H₅⁴⁺ as an irregular cluster: a lower bound from the local energy, built term by term

An electron moves around these fixed nuclei, with positions (x, y, z) in bohr:
  1: charge 1 at (0.5, −0.2, −0.6)
  2: charge 1 at (1, 0, 0.3)
  3: charge 1 at (−0.3, −0.9, 0.2)
  4: charge 1 at (0.1, 1, 0.1)
  5: charge 1 at (−1.2, 0.1, 0)
E is the ground-state energy. In atomic units, without the constant repulsion between the nuclei, H = −∇²/2 + V, where V is the sum over the nuclei of −(charge)/(distance from the nucleus). Write Δ for ∇².
A variational calculation with many Gaussians gives E ≈ −3.6063 (computed). The task is to prove a lower bound without a basis set.

Terms that are alike share a coefficient, and are written as sums:
  Σ is over all the nuclei
  Σ_A is over nucleus 1
  Σ_B is over nucleus 2
  Σ_C is over nucleus 3
  Σ_D is over nucleus 4
  Σ_F is over nucleus 5
  Σ_K is over the pair (1, 2), 1.0 apart
  Σ_L is over the pair (1, 3), 1.3 apart
  Σ_M is over the pair (2, 4), 1.4 apart
  Σ_N is over the pair (3, 5), 1.4 apart
  Σ_O is over the pair (1, 4), 1.4 apart
  Σ_P is over the pair (2, 3), 1.6 apart
Inside a sum, a is the electron's distance from the first nucleus and b from the second. So |∇a| = 1 and Δa = 2/a, and c = ∇a·∇b is the cosine of the angle between the directions to the two nuclei. Also r² = x² + y² + z².

The local energy of φ = exp(−S) is
  W = Hφ/φ = V + ΔS/2 − |∇S|²/2.
For any state ψ, integration by parts gives ⟨ψ|H − W|ψ⟩ = ∫|∇ψ − ψ∇φ/φ|²/2 ≥ 0, so E ≥ inf W (Barta's inequality). Here S must be finite inside the region. It may have cusps, but no kink across a surface, which would add a delta function to W. W is concave in the coefficients of S, so optimizing them is a convex problem with one constraint for each configuration, and only a few constraints are active. Limits are for ε → 0⁺. Where W diverges, the constraint is that its leading coefficient is not negative. Multipliers and optimized values are only computed. The multipliers add up to 1, apart from those where W diverges, and negligible ones are left out. “Proved” means that W ≥ the bound was verified for all configurations by interval arithmetic on boxes, with 1/r as a coordinate far away, and with each pole bounded through its coefficient. Proved bounds are rounded down, and the gaps and their percentages come from the bounds and E as printed.

Start with S = α Σ_A(a) + β Σ_B(a) + γ Σ_C(a) + δ Σ_D(a) + η Σ_F(a), a product of orbitals on all the nuclei. W's poles at the nuclei must not be negative, so α ≥ 1, β ≥ 1, γ ≥ 1, δ ≥ 1 and η ≥ 1. But far away all the ∇a are parallel, so |∇S|² tends to at least 25, and the best bound is only −25/2. S needs each cusp only near its own nucleus.

Each new term comes from a scan of simple ones, with additive constants sized from the variational calculation. Every candidate in turn is added, with all the coefficients roughly optimized, and one is picked by how close its bound comes to the computed E, with a penalty for a long formula. The other candidates shown are sampled afterwards, favouring those that gain, but leaving out any that beat it or nearly tie. Pairs of the candidates shown are tried too, though some may be skipped. A pair is kept only if it looks clearly better than those tried that include the term picked and have no tiny coefficient. The search also tries dropping a term that it added earlier, or changing any additive constant in it. These tries are reported only when they are adopted.

Round 1. About 420 candidates are tried for a term ζf, including these:
  f = Σ_P(ln(2 + ab)), Δf = Σ_P(2a/(b(2 + ab)) + 2b/(a(2 + ab)) + 2c/(2 + ab) − a²/(2 + ab)² − b²/(2 + ab)² − 2abc/(2 + ab)²).
  f = Σ_P(ln(1 + ab)), Δf = Σ_P(2a/(b(1 + ab)) + 2b/(a(1 + ab)) + 2c/(1 + ab) − a²/(1 + ab)² − b²/(1 + ab)² − 2abc/(1 + ab)²).
  f = Σ_L(a/(1 + b)), Δf = Σ_L(2/(a(1 + b)) − 2a/(b(1 + b)²) − 2c/(1 + b)² + 2a/(1 + b)³).
  f = Σ_M(ab/(1 + a + b)), Δf = Σ_M(2a/(b(1 + a + b)) + 2b/(a(1 + a + b)) + 2c/(1 + a + b) − 2a(2 + c)/(1 + a + b)² − 2b(2 + c)/(1 + a + b)² + 4ab(1 + c)/(1 + a + b)³).
  f = ln(Σ(exp(−1.2a))), for which, with m for the sum, ∇m = Σ((−1.2 exp(−1.2a))∇a), Δm = Σ((1.44 − 2.4/a) exp(−1.2a)) and Δf = Δm/m − |∇m|²/m².
  f = Σ_C(ln(1 + a)), Δf = Σ_C(2/(a(1 + a)) − 1/(1 + a)²).
With all the coefficients optimized again:
  f | best ζ | bound
  Σ_P(ln(2 + ab)) | 2.6 | −6.75
  Σ_P(ln(1 + ab)) | 1.6 | −7.11
  Σ_L(a/(1 + b)) | −2.2 | −7.95
  Σ_M(ab/(1 + a + b)) | 2.8 | −7.59
  ln(Σ(exp(−1.2a))) | −1.2 | −3.72
  Σ_C(ln(1 + a)) | 0.90 | −9.45
Keep ln(Σ(exp(−1.2a))), so that S = α Σ_A(a) + β Σ_B(a) + γ Σ_C(a) + δ Σ_D(a) + η Σ_F(a) + ζ ln(Σ(exp(−1.2a))).
With ζ = −1.24, η = 0.06, δ = 0.13, γ = 0.15, β = 0.172 and α = 0.227, E ≥ −3.724 is proved, which leaves a gap of 0.12 to the computed E.

Round 2. About 340 candidates are tried for a term κf, including these:
  f = Σ_L((a − b)⁴), Δf = Σ_L(8(a − b)³/a − 8(a − b)³/b + 24(1 − c)(a − b)²).
  f = Σ_O((a − b)⁴), Δf = Σ_O(8(a − b)³/a − 8(a − b)³/b + 24(1 − c)(a − b)²).
  f = Σ_K((a − b)²/(a + b)²), Δf = Σ_K(4(a − b)/(a(a + b)²) − 4(a − b)/(b(a + b)²) + 4(1 − c)/(a + b)² − 4(a − b)²/(a(a + b)³) − 4(a − b)²/(b(a + b)³) + 12(1 + c)(a − b)²/(a + b)⁴).
  f = Σ_B(1/(1 + a²)), Δf = Σ_B(8a²/(1 + a²)³ − 6/(1 + a²)²).
  f = ln(Σ(1/(2 + a))), for which, with m for the sum, ∇m = Σ((−1/(2 + a)²)∇a), Δm = Σ(2/(2 + a)³ − 2/(a(2 + a)²)) and Δf = Δm/m − |∇m|²/m².
With all the coefficients optimized again:
  f | best κ | bound
  Σ_L((a − b)⁴) | −0.0014 | −3.717
  Σ_O((a − b)⁴) | no gain (meaning under about 1% of what is left to gain)
  Σ_K((a − b)²/(a + b)²) | 0.014 | −3.718
  Σ_B(1/(1 + a²)) | 0.055 | −3.717
  ln(Σ(1/(2 + a))) | 1.4 | −3.682
Keep ln(Σ(1/(2 + a))), so that S = α Σ_A(a) + β Σ_B(a) + γ Σ_C(a) + δ Σ_D(a) + η Σ_F(a) + ζ ln(Σ(exp(−1.2a))) + κ ln(Σ(1/(2 + a))).
With κ = 1.45, ζ = −1.42, η = 0.12, δ = 0.18, γ = 0.205, β = 0.224 and α = 0.28, E ≥ −3.684 is proved, which leaves a gap of 0.078.

Round 3. About 340 candidates are tried for a term νf, including these:
  f = y/(2 + r²)², Δf = 24r²y/(2 + r²)⁴ − 20y/(2 + r²)³.
  f = Σ_L(ab/(a + b)), Δf = Σ_L(2a/(b(a + b)) + 2b/(a(a + b)) + 2c/(a + b) − 2a(2 + c)/(a + b)² − 2b(2 + c)/(a + b)² + 4ab(1 + c)/(a + b)³).
  f = Σ_O(ln(0.2 + ab)), Δf = Σ_O(2a/(b(0.2 + ab)) + 2b/(a(0.2 + ab)) + 2c/(0.2 + ab) − a²/(0.2 + ab)² − b²/(0.2 + ab)² − 2abc/(0.2 + ab)²).
  f = ln(Σ_A(exp(−2a)) + Σ_B(exp(−2a)) + Σ_C(exp(−2a)) + Σ_D(exp(−2a)) + 0.5 Σ_F(exp(−2a))).
  f = y²/(1 + r²)², Δf = 2/(1 + r²)² − 28y²/(1 + r²)³ + 24r²y²/(1 + r²)⁴.
With all the coefficients optimized again:
  f | best ν | bound
  y/(2 + r²)² | −0.090 | −3.679
  Σ_L(ab/(a + b)) | no gain
  Σ_O(ln(0.2 + ab)) | −0.0045 | −3.681
  ln(Σ_A(exp(−2a)) + Σ_B(exp(−2a)) + Σ_C(exp(−2a)) + Σ_D(exp(−2a)) + 0.5 Σ_F(exp(−2a))) | −0.027 | −3.681
  y²/(1 + r²)² | 0.035 | −3.671
Keep y²/(1 + r²)², so that S = α Σ_A(a) + β Σ_B(a) + γ Σ_C(a) + δ Σ_D(a) + η Σ_F(a) + ζ ln(Σ(exp(−1.2a))) + κ ln(Σ(1/(2 + a))) + νy²/(1 + r²)².
With ν = 0.04, κ = 1.45, ζ = −1.44, η = 0.12, δ = 0.18, γ = 0.195, β = 0.21 and α = 0.276, E ≥ −3.674 is proved, which leaves a gap of 0.068.
At the optimum, the active constraints with the largest multipliers are:
  (1) (−0.1, 0.29, −0.22), 0.80 from nucleus 4: multiplier 0.24
  (2) (0.89, 0.37, −0.43), 0.71 from nucleus 1: multiplier 0.24
  (3) (−0.69, −1.03, 0.24), 0.41 from nucleus 3: multiplier 0.22
  (4) (0.72, −0.66, −0.28), 0.60 from nucleus 1: multiplier 0.12

Round 4. About 330 candidates are tried for a term τf, including these:
  f = Σ_A(1/(2 + a²)), Δf = Σ_A(8a²/(2 + a²)³ − 6/(2 + a²)²).
  f = Σ_A(ln(1 + a)), Δf = Σ_A(2/(a(1 + a)) − 1/(1 + a)²).
  f = Σ_O(ab/(0.3 + a + b)), Δf = Σ_O(2a/(b(0.3 + a + b)) + 2b/(a(0.3 + a + b)) + 2c/(0.3 + a + b) − 2a(2 + c)/(0.3 + a + b)² − 2b(2 + c)/(0.3 + a + b)² + 4ab(1 + c)/(0.3 + a + b)³).
  f = ln(Σ(1/(0.5 + a)⁴)), for which, with m for the sum, ∇m = Σ((−4/(0.5 + a)⁵)∇a), Δm = Σ(20/(0.5 + a)⁶ − 8/(a(0.5 + a)⁵)) and Δf = Δm/m − |∇m|²/m².
  f = ln(2 + r²), Δf = 6/(2 + r²) − 4r²/(2 + r²)².
  f = ln(Σ(1/(5 + a²))), for which, with m for the sum, ∇m = Σ((−2a/(5 + a²)²)∇a), Δm = Σ(8a²/(5 + a²)³ − 6/(5 + a²)²) and Δf = Δm/m − |∇m|²/m².
  f = Σ_N(ln(a + b)), Δf = Σ_N(2/(a(a + b)) + 2/(b(a + b)) − 2(1 + c)/(a + b)²).
With all the coefficients optimized again:
  f | best τ | bound
  Σ_A(1/(2 + a²)) | −0.10 | −3.669
  Σ_A(ln(1 + a)) | −0.058 | −3.670
  Σ_O(ab/(0.3 + a + b)) | −0.015 | −3.670
  ln(Σ(1/(0.5 + a)⁴)) | 0.0042 | −3.669
  ln(2 + r²) | 0.029 | −3.670
  ln(Σ(1/(5 + a²))) | −0.23 | −3.661
  Σ_N(ln(a + b)) | no gain
Keep ln(Σ(1/(5 + a²))), so that S = α Σ_A(a) + β Σ_B(a) + γ Σ_C(a) + δ Σ_D(a) + η Σ_F(a) + ζ ln(Σ(exp(−1.2a))) + κ ln(Σ(1/(2 + a))) + νy²/(1 + r²)² + τ ln(Σ(1/(5 + a²))).
With τ = −0.23, ν = 0.04, κ = 1.6, ζ = −1.48, η = 0.11, δ = 0.169, γ = 0.178, β = 0.199 and α = 0.257, E ≥ −3.664 is proved, which leaves a gap of 0.058.

So far, S = 0.257 Σ_A(a) + 0.199 Σ_B(a) + 0.178 Σ_C(a) + 0.169 Σ_D(a) + 0.11 Σ_F(a) − 1.48 ln(Σ(exp(−1.2a))) + 1.6 ln(Σ(1/(2 + a))) + 0.04y²/(1 + r²)² − 0.23 ln(Σ(1/(5 + a²)))
gives E ≥ −3.664. The gap is 1.6% of the binding energy, −E.

The search went further. Those steps are left out, as each gained little or was not proved, but they did lead to a better bound. The best one proved is E ≥ −3.657, which leaves a gap of 0.051, and comes from
  S = 0.269 Σ_A(a) + 0.206 Σ_B(a) + 0.18 Σ_C(a) + 0.174 Σ_D(a) + 0.116 Σ_F(a) − 1.466 ln(Σ(exp(−1.2a))) + 1.69 ln(Σ(1/(2 + a))) + 0.04y²/(1 + r²)² − 0.24 ln(Σ(1/(5 + a²))) − 0.001 Σ_P((a − b)⁴).